Bounding an observable with 2-RDM conditions: 10 electrons in 7 orbitals of the cation C[OH+]Cl

The cation CH₄ClO⁺ (SMILES C[OH+]Cl). Bond lengths in Å: C–O 1.44; O–Cl 1.82. We keep 10 electrons in 7 localized RHF/6-31G orbitals, and freeze the other 24. Filled in the mean field: 1 = σ(C–O), 2 = s(Cl), 3 = σ(O–Cl), 4 = p(Cl), 5 = p′(Cl). Empty: 6 = σ*(O–Cl), 7 = σ*(C–O).

H = Σ h_pq E_pq + ½ Σ (pq|rs)(E_pq E_rs − δ_qr E_ps), where E_pq = a_p†a_q + b_p†b_q, and a and b annihilate up and down electrons. Our bounds are for this finite model, defined by these rounded integrals, with h_pq = h_qp, (pq|rs) = (qp|rs) = (rs|pq) and all others zero. Repulsion integrals under 10 were replaced by their mean field. All energies are in millihartree.
h11 = −4727, h22 = −5043, h33 = −4921, h44 = −4420, h55 = −4418, h66 = −4416, h77 = −3078, h12 = −18, h13 = −297, h14 = 28, h15 = −20, h16 = −118, h17 = 520, h23 = −250, h26 = 259, h27 = 10, h34 = −1, h35 = −5, h36 = 50, h37 = −18
(11|11) = 845, (11|22) = 244, (11|33) = 562, (11|44) = 249, (11|55) = 248, (11|66) = 411, (11|77) = 652, (22|22) = 600, (22|33) = 368, (22|44) = 545, (22|55) = 546, (22|66) = 472, (22|77) = 211, (33|33) = 660, (33|44) = 359, (33|55) = 359, (33|66) = 515, (33|77) = 430, (44|44) = 548, (44|55) = 488, (44|66) = 434, (44|77) = 216, (55|55) = 550, (55|66) = 434, (55|77) = 215, (66|66) = 507, (66|77) = 326, (77|77) = 644
(13|13) = 47, (16|16) = 22, (17|17) = 156, (23|23) = 28, (24|24) = 119, (25|25) = 119, (26|26) = 83, (34|34) = 11, (35|35) = 11, (36|36) = 158, (37|37) = 20, (45|45) = 31, (46|46) = 24, (56|56) = 24, (67|67) = 11
(11|13) = 12, (11|17) = −133, (11|26) = −55, (11|36) = 182, (11|37) = −10, (11|67) = 13, (22|13) = 18, (22|16) = 14, (22|17) = −24, (22|26) = 19, (22|27) = −10, (22|36) = −112, (33|13) = 49, (33|16) = 25, (33|17) = −129, (33|23) = 32, (33|26) = −75, (33|36) = 130, (33|37) = 19, (33|67) = 14, (44|13) = 18, (44|16) = 13, (44|17) = −24, (44|23) = 13, (44|26) = −10, (44|36) = −91, (55|13) = 18, (55|16) = 13, (55|17) = −24, (55|23) = 13, (55|26) = −10, (55|36) = −92, (66|13) = 29, (66|16) = 17, (66|17) = −86, (66|23) = 15, (66|26) = −29, (66|36) = 11, (66|37) = 16, (77|13) = −13, (77|26) = −40, (77|36) = 123, (77|37) = −20, (77|67) = 11
(13|16) = 30, (13|17) = −18, (13|36) = 10, (13|37) = −15, (13|67) = −16, (16|37) = −12, (16|67) = −12, (17|26) = 14, (17|36) = −69, (17|37) = −24, (17|67) = −11, (23|26) = −45, (24|46) = −12, (25|56) = −12, (26|36) = −18, (34|46) = −15, (35|56) = −15, (36|67) = 12, (37|67) = 12

We want two-sided bounds on A = s3, the probability that σ(O–Cl) is singly occupied, in the lowest singlet. Which conditions matter for it? The variational 2-RDM (two-electron reduced density matrix) lower bound, or bootstrap, is a semidefinite program. Its unknowns are the one- and two-body moments (expectation values), and it minimizes ⟨H⟩ under conditions that the true state meets. The moments that it finds, the minimizer, need not be those of any state. They can be taken real, and averaged over spin rotations. We start with the sum rules ⟨N⟩ = 10, ⟨E_pq N⟩ = 10⟨E_pq⟩ and ⟨S²⟩ = 0, and with ⟨O†O⟩ ≥ 0 for every O that removes two electrons (the P condition), adds two (Q) or moves one (G). To bound A, we minimize ⟨A⟩ or ⟨−A⟩ instead, with the ceiling ⟨H⟩ ≤ −28763.83, which is just above the energy of multireference CISD (up to two electrons moved from 2222200 or 2202220). We build several such CI states with the help of the exact eigenvector, and pick one with a small error. At each step we try further conditions, going on to larger ones, up to a limit, if none gains much. We shortlist them by their results, and from that list keep the cheapest that narrows the range at least half as much as the best. Tables also give the gain in the energy bound.

For orbital 1, say, α1 = a1†a1, β1 = b1†b1, α1′ = 1 − α1, n1 = E11, m1 = 2 − n1, S1 is its spin, and z1, s1 and d1 project on zero, single and double occupation. A configuration lists the number of electrons in each orbital. We compare with a trial state, here the lowest singlet eigenvector, at −28764.158. Its main configurations, with their weights rounded down, are 2222200 96.3%, 2202220 1.9%, 0222202 0.46%, 1212211 0.33%, 2112220 0.29%, 2022220 0.23%. Numbers are computed in floating point unless they are called proved. Proved bounds are rounded outwards. Unproved energies and gains can be off by 1 in their last digit, as we round them so that they add up. Working uses the printed numbers, an expectation value given without working uses the unrounded moments, and a 0 may be a small number rounded.

The trial state has ⟨A⟩ = 0.00769. Adding λA to H, made Hermitian, would change its energy by λ⟨A⟩ − ½χλ² to second order, with χ = 0.0121 per hartree. So actual states with a small extra energy g can shift ⟨A⟩ by about √(2χg). P, Q and G bound the energy by −28765.712, which is g = 1.882 below the ceiling, and that suggests a range of ±0.00675. Diagonalizing H + λA for all λ shows that actual singlet states within that g shift it by −0.00513 and +0.00873 at most.

Step 1. The range is 0.00146 to 0.01620, a width of 0.01474. We always look at the end that is further from the trial state's value. Here that is the upper end, the minimizer of ⟨−A⟩. We show a few of the moments, rounded, in units of 10⁻⁴. We mostly pick ones that differ a lot from the trial state's, or that A or a test below depends on.
moment | meaning | trial state | minimizer
m3 | holes in σ(O–Cl) | 467 | 595
n6 | electrons in σ*(O–Cl) | 582 | 754
s3 | σ(O–Cl) singly occupied | 77 | 162
z1 | σ(C–O) empty | 49 | 60
S1·S6 | spin correlation of σ(C–O) and σ*(O–Cl) | 7 | 26
E63 | an electron from σ(O–Cl) to σ*(O–Cl) | −299 | −682
E71E63 | electrons from σ(C–O) to σ*(C–O) and from σ(O–Cl) to σ*(O–Cl) | 1083 | 1315
Against the trial state, the minimizer changes the terms of H that move no electrons by +12.96. Among the others, it saves most on moving two electrons from σ(C–O) and σ(O–Cl) to σ*(O–Cl) and σ*(C–O) (−3.41), then a pair from σ(O–Cl) to σ*(O–Cl) (−2.18), then an electron from σ(O–Cl) to σ*(O–Cl) (−1.98).
With K = n6 + n7 electrons excited, ⟨K(K − 1)⟩/⟨K⟩ would be 1 for double excitations alone. It is 1.01 in the trial state and 1.25 in the minimizer, whose excitations come in larger bunches.

In the first two steps we search separately for broken equations ⟨[H, E_pq]⟩ = 0, and may reserve a numbered test for one of them, even if other kinds of test promise more. To find the other numbered tests, we scan thousands of simple inequalities at the minimizer, and pick a few that it breaks, favouring short ones with a large estimated gain.

(1) An eigenstate's energy doesn't change to first order when σ(O–Cl) is rotated into σ*(O–Cl), so ⟨[H, E63]⟩ = 0. We write out the commutator's largest terms, with the moments as plain numbers, and add the others last.
⟨[H, E63]⟩ = ⟨826 E63 − 119 E63² − 129 m3 + 59.5 m3n6 − 334 m1 + 43 E71E63 + 260 z3 + …⟩ = 826(−0.0682) − 119(−0.2871) − 129(0.0595) + 59.5(0.109) − 334(0.017) + 43(0.1315) + 260(0.0216) + (−11.91) ≈ −29.68, which is impossible.

(2) The spin of σ*(O–Cl) can couple to σ(C–O) only while that holds one electron, and S1·S6 is −¾ in a singlet and ¼ in a triplet. So S1·S6 ≤ ¼ s1.
⟨¼ s1 − S1·S6⟩ = ¼(51) − 26 = −13.25, which is impossible. The trial state gives 4.

(3) The spin of σ(C–O) can't pair fully with σ(O–Cl) and σ*(C–O) at once. They have spin j ≤ 1, and its product with a spin ½ is at least −(j + 1)/2. So S1·(S3 + S7) ≥ −s1.
⟨s1 + S1·S3 + S1·S7⟩ = 51 + (−28) + (−33) = −10, which is impossible. The trial state gives 4.5.

Erdahl's T1 condition is ⟨O†O + OO†⟩ ≥ 0 for any sum O of products of three annihilators. The three-body terms cancel. T2 is like T1, but for products of a creator followed by two annihilators. Braces limit O to some orbitals. Three sets in braces give the orbitals for each of O's three factors. Doublet or quartet limits O to that spin. We can ask that a few orbitals have a positive reduced density matrix, with only the electron numbers and spins that the other orbitals can complete. Its higher moments are new unknowns, shared with any other condition on those orbitals. The Brillouin conditions are ⟨[H, E_pq]⟩ = 0, which holds in any eigenstate.
A condition's cost is its number of Lagrange multipliers: one for an equation or inequality, and r(r + 1)/2 for each spin block with r rows, which makes 3724 for P, Q and G.
To search for good orbitals for a type of condition, we estimate the gains of many choices for the end that we look at, solve with up to three of the most promising, and list the best for that end. Other candidates may just take the orbitals of a numbered test. In all we solve with 14 conditions, and list 8.
condition | cost | energy gain | least ⟨A⟩ | greatest ⟨A⟩ | width
(1) alone | 1 | 0.000 | 0.00174 | 0.01529 | 0.01355
(3) alone | 1 | 0.002 | 0.00146 | 0.01595 | 0.01449
density matrix of {1,6} | 15 | 0.105 | 0.00158 | 0.01592 | 0.01434
Brillouin conditions | 21 | 0.000 | 0.00209 | 0.01482 | 0.01273
density matrix of {1,6,7} | 91 | 0.709 | 0.00261 | 0.01406 | 0.01145
T2 on {1,3,6}†{1}{6,7} | 99 | 0.294 | 0.00174 | 0.01557 | 0.01383
doublet T1 on {1,7}{1,3,7}{1,6,7} | 105 | 0.408 | 0.00190 | 0.01511 | 0.01321
quartet T1 on {1,2,3,4,5,6} | 210 | 0.000 | 0.00146 | 0.01620 | 0.01474
The Brillouin conditions close 0% of the energy gap, and 14% of the range. We keep the Brillouin conditions.

Step 2. We look at the upper end, the minimizer of ⟨−A⟩.
moment | meaning | trial state | minimizer
n6 | electrons in σ*(O–Cl) | 582 | 741
s3 | σ(O–Cl) singly occupied | 77 | 148
z1 | σ(C–O) empty | 49 | 61
S1·S3 | spin correlation of σ(C–O) and σ(O–Cl) | −15 | −34
E71E63 | electrons from σ(C–O) to σ*(C–O) and from σ(O–Cl) to σ*(O–Cl) | 1083 | 1385
⟨K(K − 1)⟩/⟨K⟩ is 1.28, against 1.01 in the trial state.

(4) This tests the spins and occupations of σ(C–O), σ(O–Cl) and σ*(C–O) with the T2 operators u = b1†a1a3 and v = b7†a3a7, writing (u,v) for ⟨u†v + vu†⟩.
(u,u) = ⟨α1β1′α3 + α1′β1α3′⟩ = ⟨½ m1 − z1 + ⅔ S1·S3⟩ = ½(178) − 61 + ⅔(−34) ≈ 5.3
(v,v) = ⟨α3α7β7′ + α3′α7′β7⟩ = ⟨½ n7 − d7 + ⅔ S3·S7⟩ = ½(195) − 64 + ⅔(14) ≈ 43
(u,v) = ⟨a1†b7†b1a7⟩ = ⟨−⅔ S1·S7⟩ = −⅔(−36) = 24
For O = 2u − v, (O,O) = 4(5.3) + 43 − 4(24) ≈ −32, which is impossible. The trial state gives 5.8.

(5) W = 3 S1·S7 + 2 S1·S3 vanishes unless σ(C–O) has an unpaired electron. If only orbital 7 has one too, W ≥ −9/4, and if only 3 has, W ≥ −3/2. If both have, W is 5/4 in the quartet and −5/4 ± ½√7 in the doublets. So, rounding down, W ≥ −(21/8) s1.
⟨(21/8) s1 + 3 S1·S7 + 2 S1·S3⟩ = (21/8)(56) + 3(−36) + 2(−34) = −29, which is impossible. The trial state gives 12.1.

We solve with 12 conditions, and list 8.
condition | cost | energy gain | least ⟨A⟩ | greatest ⟨A⟩ | width
(4) with any coefficients | 3 | 0.001 | 0.00209 | 0.01443 | 0.01234
T2 on {1,7}†{3}{1,7} | 46 | 0.050 | 0.00212 | 0.01441 | 0.01229
quartet T1 on {1,2,3,4,5} | 55 | 0.000 | 0.00209 | 0.01482 | 0.01273
density matrix of {1,3,7} | 91 | 0.510 | 0.00270 | 0.01329 | 0.01059
doublet T1 on {1,3,7}{1,6,7}{1,6,7} | 153 | 0.504 | 0.00265 | 0.01360 | 0.01095
quartet T2 on {1,3,7}†{1,6,7}{3,6,7} | 171 | 0.511 | 0.00274 | 0.01322 | 0.01048
(5) for every choice of orbitals | 210 | 0.091 | 0.00216 | 0.01447 | 0.01231
T1 on {1,3,6,7} | 220 | 0.628 | 0.00289 | 0.01330 | 0.01041
We keep the density matrix of {1,3,7}.

Step 3. We look at the upper end, the minimizer of ⟨−A⟩.
moment | meaning | trial state | minimizer
d7 | σ*(C–O) doubly occupied | 55 | 62
n6 | electrons in σ*(O–Cl) | 582 | 734
s3 | σ(O–Cl) singly occupied | 77 | 133
m1n6 | holes in σ(C–O) times electrons in σ*(O–Cl) | 51 | 166
E71E63 | electrons from σ(C–O) to σ*(C–O) and from σ(O–Cl) to σ*(O–Cl) | 1083 | 1372
⟨K(K − 1)⟩/⟨K⟩ is 1.21, against 1.01 in the trial state.

(6) W = 8 S1·S7 + 5 S6·S7 vanishes unless σ*(C–O) has an unpaired electron. If only orbital 1 has one too, W ≥ −6, and if only 6 has, W ≥ −15/4. If both have, W is 13/4 in the quartet and −27/4 or ¼ in the doublets. So W ≥ −(27/4) s7.
⟨(27/4) s7 + 8 S1·S7 + 5 S6·S7⟩ = (27/4)(59) + 8(−36) + 5(−30) ≈ −40, which is impossible. The trial state gives 3.8.

(7) This tests the amplitude for moving an electron from σ(C–O) to σ*(O–Cl) with the T1 operators u = a1b1a7, v = a1b6a7 and w = b1a6a7.
(u,u) = ⟨α1β1α7 + α1′β1′α7′⟩ = ⟨½ n7 + z1 − ½ m1n7⟩ = ½(182) + 54 − ½(284) = 3
(v,v) = ⟨α1β6α7 + α1′β6′α7′⟩ = ⟨½ m1 − ¼ m1n6 − ¼ m1n7 + ¼ n6n7 − ⅓ S1·S6 + ⅓ S1·S7 − ⅓ S6·S7⟩ = ½(177) − ¼(166) − ¼(284) + ¼(161) − ⅓(22) + ⅓(−36) − ⅓(−30) ≈ 6.9
(w,w) = ⟨β1α6α7 + β1′α6′α7′⟩ = ⟨½ m1 − ¼ m1n6 − ¼ m1n7 + ¼ n6n7 − ⅓ S1·S6 − ⅓ S1·S7 + ⅓ S6·S7⟩ = ½(177) − ¼(166) − ¼(284) + ¼(161) − ⅓(22) − ⅓(−36) + ⅓(−30) ≈ 10.9
(u,v) = ⟨−b6†b1α1′ + b6†b1α7⟩ = ⟨−½ E61m1 + ⅓ E61n7 + ⅙ E71E67⟩ = −½(−2) + ⅓(9) + ⅙(4) ≈ 4.7
(u,w) = ⟨a6†a1β1′ − a6†a1α7⟩ = ⟨½ E61m1 − ⅙ E61n7 + ⅙ E71E67⟩ = ½(−2) − ⅙(9) + ⅙(4) ≈ −1.8
(v,w) = ⟨−a1†b6†b1a6⟩ = ⟨⅔ S1·S6⟩ = ⅔(22) ≈ 14.7
For O = u − v + w, (O,O) = 3 + 6.9 + 10.9 − 2(4.7) + 2(−1.8) − 2(14.7) = −21.6, which is impossible. The trial state gives 8.3.

T2′ extends T2 by letting each of its two squares add its own single annihilators, on any of the same orbitals, to O. The stability condition is ⟨[O†, [H, O]]⟩ ≥ 0 for every combination O of the E_pq, which keeps N and S and so can't lower the energy.
We solve with 21 conditions, and list 10. From a long list like this one we also drop some at random, but never the best of all for that end.
condition | cost | energy gain | least ⟨A⟩ | greatest ⟨A⟩ | width
T1 on {1,6,7} | 37 | 0.050 | 0.00275 | 0.01316 | 0.01041
density matrix of {1,6,7} | 91 | 0.296 | 0.00337 | 0.01271 | 0.00934
doublet T1 on {1,3,6,7} | 210 | 0.236 | 0.00309 | 0.01272 | 0.00963
density matrix of {1,3,6,7} | 507 | 0.826 | 0.00500 | 0.01124 | 0.00624
T2 on {1,3,6,7}†{1,3}{6,7} | 664 | 0.175 | 0.00334 | 0.01292 | 0.00958
T1 on {1,2,3,6,7} | 875 | 0.283 | 0.00323 | 0.01262 | 0.00939
stability condition | 1225 | 0.000 | 0.00270 | 0.01329 | 0.01059
T2′ on {1,3,6,7}†{1,7}{1,3,6,7} | 1806 | 0.507 | 0.00412 | 0.01217 | 0.00805
T1 on {1,2,3,4,6,7} | 2695 | 0.315 | 0.00333 | 0.01254 | 0.00921
quartet T2 on {1,2,3,6,7}†{1,3,7}{2,3,4,5,6,7} | 2850 | 0.779 | 0.00490 | 0.01149 | 0.00659
We keep the density matrix of {1,3,6,7}.

For comparison, we add whole conditions to P, Q and G in place of ours.
condition | cost | energy gap | width | width with the Brillouin conditions too
all of T1 | 6958 | 0.559 | 0.01010 | 0.00873
all of T2′ | 74781 | 0.006 | 0.00573 | 0.00486

For the conditions that we kept, the Lagrange multipliers write A and −A as constants plus terms with nonnegative expectation values (sum-of-squares certificates, too long to print). Rounding them and the trial state, checking in exact arithmetic and rounding the result outwards proves 0.00499 ≤ ⟨A⟩ ≤ 0.01125.